Rabi model with a Stark term: bounds on ⟨a†a⟩

A doublet (σz = ±1, σ₊ = σ₋† = |↑⟩⟨↓|) couples to an untruncated oscillator a. In units of a's quantum,
H = a†a + 0.5σz − 0.5σz a†a + 1.5(a + a†)(σ₊ + σ₋).
Enclose ⟨a†a⟩ in the lowest of the states that H connects to |0,↓⟩ (no quanta).

Bounds are rounded outwards (lower ones down, upper ones up), and pivots are rounded down. Widths come from the printed numbers.

aσ₊ annihilates |0,↓⟩, and a†σ₊ and a†σ₋ alternately generate |0,↓⟩, |1,↑⟩, |2,↓⟩, |3,↑⟩, |4,↓⟩, …. In this chain d(n) = ⟨n|H|n⟩ and β(n) = ⟨n−1|H|n⟩², counting sites from 0.
|2j,↓⟩: d(2j) = 2j − 0.5 + 0.5(2j) = 3j − 0.5, β(2j) = 2.25(2j).
|2j+1,↑⟩: d(2j+1) = (2j+1) + 0.5 − 0.5(2j+1) = j + 1, β(2j+1) = 2.25(2j+1).
Thus d = −0.5, 1, 2.5, 2, 5.5, 3, 8.5, 4, … and β = 0, 2.25, 4.5, 6.75, 9, 11.25, 13.5, 15.75, ….

The lowest state is a trial state for H + εa†a, whose lowest level therefore obeys E(ε) ≤ E(0) + ε⟨a†a⟩. So E(0) is needed from above, and E(±ε) from below. The state ψ = (149, −185, 188, −200, 128, −121, 60, −51, 21, −17, 6, −4, 1, −1) has Σψ² = 169780 and Σdψ² = −11100.5 + 34225 + 88360 + 80000 + 90112 + 43923 + 30600 + 10404 + 5071.5 + 1445 + 522 + 96 + 17.5 + 7 = 373682.5, and the links subtract 2(Σ|ψ(n−1)ψ(n)|√β(n)) ≥ 774323, so ⟨H⟩ ≤ (373682.5 − 774323)/169780 ≤ −2.3597. Its own value of a†a, (34225 + 70688 + 120000 + 65536 + 73205 + 21600 + 18207 + 3528 + 2601 + 360 + 176 + 12 + 13)/169780 ≈ 2.42, is no bound.

For ε = 0.05, d(2j) = 3.1j − 0.5 and d(2j+1) = 1.1j + 1.05. For any weight q > 0, a link can lower the energy by at most qψ(n)² + (β/q)ψ(n−1)², by a completed square. So H ≥ diag R, with R(n) = d(n) − q(n) − β(n+1)/q(n+1) and q(0) = 0. The weights q(2j) = 0.75(2j) and q(2j+1) = 0.3(2j+1) give
R(2j) = 3.1j − 0.5 − 0.75(2j) − 7.5 = 1.6j − 8,
R(2j+1) = 1.1j + 1.05 − 0.3(2j+1) − 3 = 0.5j − 2.25.
Beyond site 13, R(n) ≥ R(15) = 1.25 ≥ x = −2.2478, so there the pivots of H − x, eliminated inwards by p(n) = d(n) − x − β(n+1)/p(n+1), are at least q(n). From q(14) = 10.5, rounding down:
p(13): 9.8978 − 31.5/10.5 → 6.8978
p(12): 20.3478 − 29.25/6.8978 → 16.1073
p(11): 8.7978 − 27/16.1073 → 7.1215
p(10): 17.2478 − 24.75/7.1215 → 13.7724
p(9): 7.6978 − 22.5/13.7724 → 6.064
p(8): 14.1478 − 20.25/6.064 → 10.8084
p(7): 6.5978 − 18/10.8084 → 4.9324
p(6): 11.0478 − 15.75/4.9324 → 7.8546
p(5): 5.4978 − 13.5/7.8546 → 3.779
p(4): 7.9478 − 11.25/3.779 → 4.9708
p(3): 4.3978 − 9/4.9708 → 2.5872
p(2): 4.8478 − 6.75/2.5872 → 2.2388
p(1): 3.2978 − 4.5/2.2388 → 1.2877
p(0): 1.7478 − 2.25/1.2877 → 0.0004
All are positive, so E(0.05) ≥ −2.2478.

For ε = −0.05, d(2j) = 2.9j − 0.5 and d(2j+1) = 0.9j + 0.95. The same q gives R(2j) = 1.4j − 8 and R(2j+1) = 0.3j − 2.35. Beyond site 13, R(n) ≥ R(15) = −0.25 ≥ x = −2.4905, and from q(14) = 10.5:
p(13): 8.8405 − 31.5/10.5 → 5.8405
p(12): 19.3905 − 29.25/5.8405 → 14.3823
p(11): 7.9405 − 27/14.3823 → 6.0631
p(10): 16.4905 − 24.75/6.0631 → 12.4084
p(9): 7.0405 − 22.5/12.4084 → 5.2272
p(8): 13.5905 − 20.25/5.2272 → 9.7165
p(7): 6.1405 − 18/9.7165 → 4.2879
p(6): 10.6905 − 15.75/4.2879 → 7.0173
p(5): 5.2405 − 13.5/7.0173 → 3.3166
p(4): 7.7905 − 11.25/3.3166 → 4.3984
p(3): 4.3405 − 9/4.3984 → 2.2943
p(2): 4.8905 − 6.75/2.2943 → 1.9484
p(1): 3.4405 − 4.5/1.9484 → 1.1309
p(0): 1.9905 − 2.25/1.1309 → 0.0009
So E(−0.05) ≥ −2.4905.

Hence ⟨a†a⟩ ≥ (−2.2478 + 2.3597)/0.05 = 2.238 and ⟨a†a⟩ ≤ (−2.3597 + 2.4905)/0.05 = 2.616. With more digits in the energies, and ⟨a†a⟩ ≈ 2.42 as the scale:
last site kept | ε | lower | upper | width/⟨a†a⟩
6 | ±0.1 | −0.41 | 9.09 | 3.9
6 | ±0.01 | −40.1 | 48.9 | 37
6 | ±0.001 | −440 | 449 | 367
13 | ±0.1 | 2.09 | 2.84 | 0.31
13 | ±0.01 | 2.377 | 2.455 | 0.032
13 | ±0.001 | 2.392 | 2.439 | 0.019
19 | ±0.1 | 2.09 | 2.84 | 0.31
19 | ±0.01 | 2.378 | 2.453 | 0.031
19 | ±0.001 | 2.4113 | 2.4187 | 0.0031

The curvature −E″(0) ≈ 7.3 adds about 7.3|ε| to the width at small ε, while errors in the energies are divided by |ε|. From the row with last site 19 and ε = ±0.001, 2.4113 ≤ ⟨a†a⟩ ≤ 2.4187.